²¹⁸Pb in the g9/2–i11/2–j15/2 shell model with a surface delta force

²¹⁸Pb is modelled as ten neutrons outside an inert ²⁰⁸Pb core, in the finite basis of the orbits 1g9/2, 0i11/2 and 0j15/2 at ε = 0, 0.8 and 1.4 MeV. They interact only through the surface delta force −4πA δ(Ω₁₂), with all radial integrals set to 1 and A = 0.12 MeV. Bound the ground-state energy E, the lowest of 1.7×10⁷ levels.

After allowing for any numerical error, bounds are rounded outwards (lower ones down, upper ones up). Gaps come from the printed numbers, and each set of other percentages is rounded to sum to 100%, counting any unlisted rest.

Diagonal elements of the interaction V, in MeV:
g9/2–g9/2, J = 0, 2, 4, 6, 8: −0.60, −0.15, −0.08, −0.04, −0.02
g9/2–i11/2, J = 1…10: 0, −0.02, 0, −0.03, 0, −0.06, 0, −0.09, 0, −0.22
g9/2–j15/2, J = 3…12: −0.47, 0, −0.19, 0, −0.12, 0, −0.08, 0, −0.04, 0
i11/2–i11/2, J = 0, 2, 4, 6, 8, 10: −0.72, −0.18, −0.09, −0.06, −0.04, −0.02
i11/2–j15/2, J = 2…13: 0, −0.02, 0, −0.03, 0, −0.05, 0, −0.07, 0, −0.11, 0, −0.24
j15/2–j15/2, J = 0, 2, 4, 6, 8, 10, 12, 14: −0.96, −0.24, −0.13, −0.09, −0.06, −0.04, −0.03, −0.02
Between J = 0 pairs in g9/2, i11/2, j15/2, V ≈ [−0.60, −0.66, −0.76; −0.66, −0.72, −0.83; −0.76, −0.83, −0.96].

Average over all determinants of (g9/2)¹⁰. Pair counts times means of the unrounded V are 45·(−0.0667) for g9/2–g9/2. With Σε = 0, this centroid, which E can't exceed, is about −3.00.

H is the sum over 45 pairs of V + (ε₁ + ε₂)/9, whose lowest eigenvalues are at least −2.100 (J = 0⁺), −0.420 (J = 2⁺), −0.329 (J = 3⁻) and −0.199 (J = 4⁺). So E ≥ 45·(−2.100) ≥ −94.50. By Yang's bound one pair state holds at most 10·30/(2·38) = 75/19 pairs, so filling the multiplets gives E ≥ (75/19)·(−2.100) + (375/19)·(−0.420) + (405/19)·(−0.329) ≥ −23.60.

Minimizing ⟨H⟩ over two-body density matrices that obey necessary conditions gives a lower bound. Coupled to good angular momentum, the matrix has 91 entries. D, Q and G require ⟨O†O⟩ ≥ 0 for O = aa, a†a† and a†a, and T1 and T2 require ⟨O†O + OO†⟩ ≥ 0 for a†a†a† and a†a†a, in blocks labelled by the rank and parity of O. Where a row's optimum clearly violates a block not yet imposed, one is named.
conditions | blocks, largest size | E ≥ | gap | violated eigenvalue | time
D | 25, 4 | −94.497 | 3897% | G(1⁺): −2.5 | 30 ms
DQ | 50, 4 | −94.497 | 3897% | G(1⁺): −2.5 | 90 ms
DG | 53, 5 | −5.469 | 7.9% | Q(4⁺): −0.12 | 0.1 s
DQG | 78, 5 | −5.469 | 7.9% | T2(5/2⁺): −0.13 | 0.2 s
+T1 | 117, 24 | −5.468 | 7.8% | T2(7/2⁺): −0.087 | 0.8 s
+T2 | 160, 73 | −5.338 | 2.1% | – | 9 s
From above, Hartree–Fock (0.2 s) gives −2.999 and seniority 0 (21 states, 20 ms) gives −5.289. So −5.338 ≤ E ≤ −5.289 MeV, with the lower bound from the +T2 row, whose own certificate isn't printed. Gaps to that upper bound are shares of 2.289 MeV, the trial state's gain below the centroid, and include that state's own error.

In the trial state, the DQG certificate's squares make up its gap of 0.180 MeV (D 60%, G 40%, Q under 1%). Of its 28 G blocks, these matter most. Listed, from unrounded values, are the lowest eigenvalue at the DQ optimum, the MeV lost if the block is dropped, its squares' value in the trial state, and the main transitions in its leading square.
block | eigenvalue | loss | value | transitions
(1⁺) | −2.47 | 3.2 | 0.01 | 47% j15/2→j15/2, 24% g9/2→g9/2, 19% i11/2→g9/2
(3⁻) | −2.15 | 0.15 | 0.02 | 72% j15/2→g9/2, 13% j15/2→i11/2, 9% g9/2→j15/2
(7⁺) | −2.47 | 0.13 | 0.01 | 53% j15/2→j15/2, 27% g9/2→g9/2, 11% i11/2→g9/2
(5⁺) | −2.47 | 0.083 | <0.001 | 62% j15/2→j15/2, 26% g9/2→g9/2, 8% i11/2→i11/2
(3⁺) | −2.47 | 0.055 | <0.001 | 48% j15/2→j15/2, 28% g9/2→g9/2, 20% i11/2→i11/2
(2⁻) | −1.99 | 0.023 | <0.001 | 69% j15/2→i11/2, 31% i11/2→j15/2
(4⁻) | −2.15 | 0.012 | 0.004 | 72% j15/2→g9/2, 14% j15/2→i11/2, 10% i11/2→j15/2
(8⁻) | −2.15 | 0.011 | 0.001 | 94% j15/2→g9/2, 6% g9/2→j15/2

The orbits' occupations (uncertified), and the number of pairs in the fullest J = 0 state, with I the total spin:
optimum | g9/2 | i11/2 | j15/2 | pairs | ⟨I²⟩
DQ | 3.09 | 3.15 | 3.75 | 45.00 | −3428.6
DQG | 6.57 | 2.16 | 1.27 | 3.03 | 0.1
+T1 | 6.57 | 2.16 | 1.27 | 3.03 | 0.1
+T2 | 6.44 | 2.24 | 1.32 | 3.11 | 0.2
Hartree–Fock | 10.00 | 0 | 0 | 1.00 | 0
seniority 0 | 6.31 | 2.33 | 1.36 | 3.16 | 0

With ⟨H⟩ ≤ −5.28 added, the last rung proves that the lowest state has, on average, 5.75 to 7.14 nucleons in g9/2, 1.67 to 2.83 in i11/2 and 0.90 to 1.78 in j15/2. So g9/2 holds at least 2.86 fewer than the 10 of simple filling.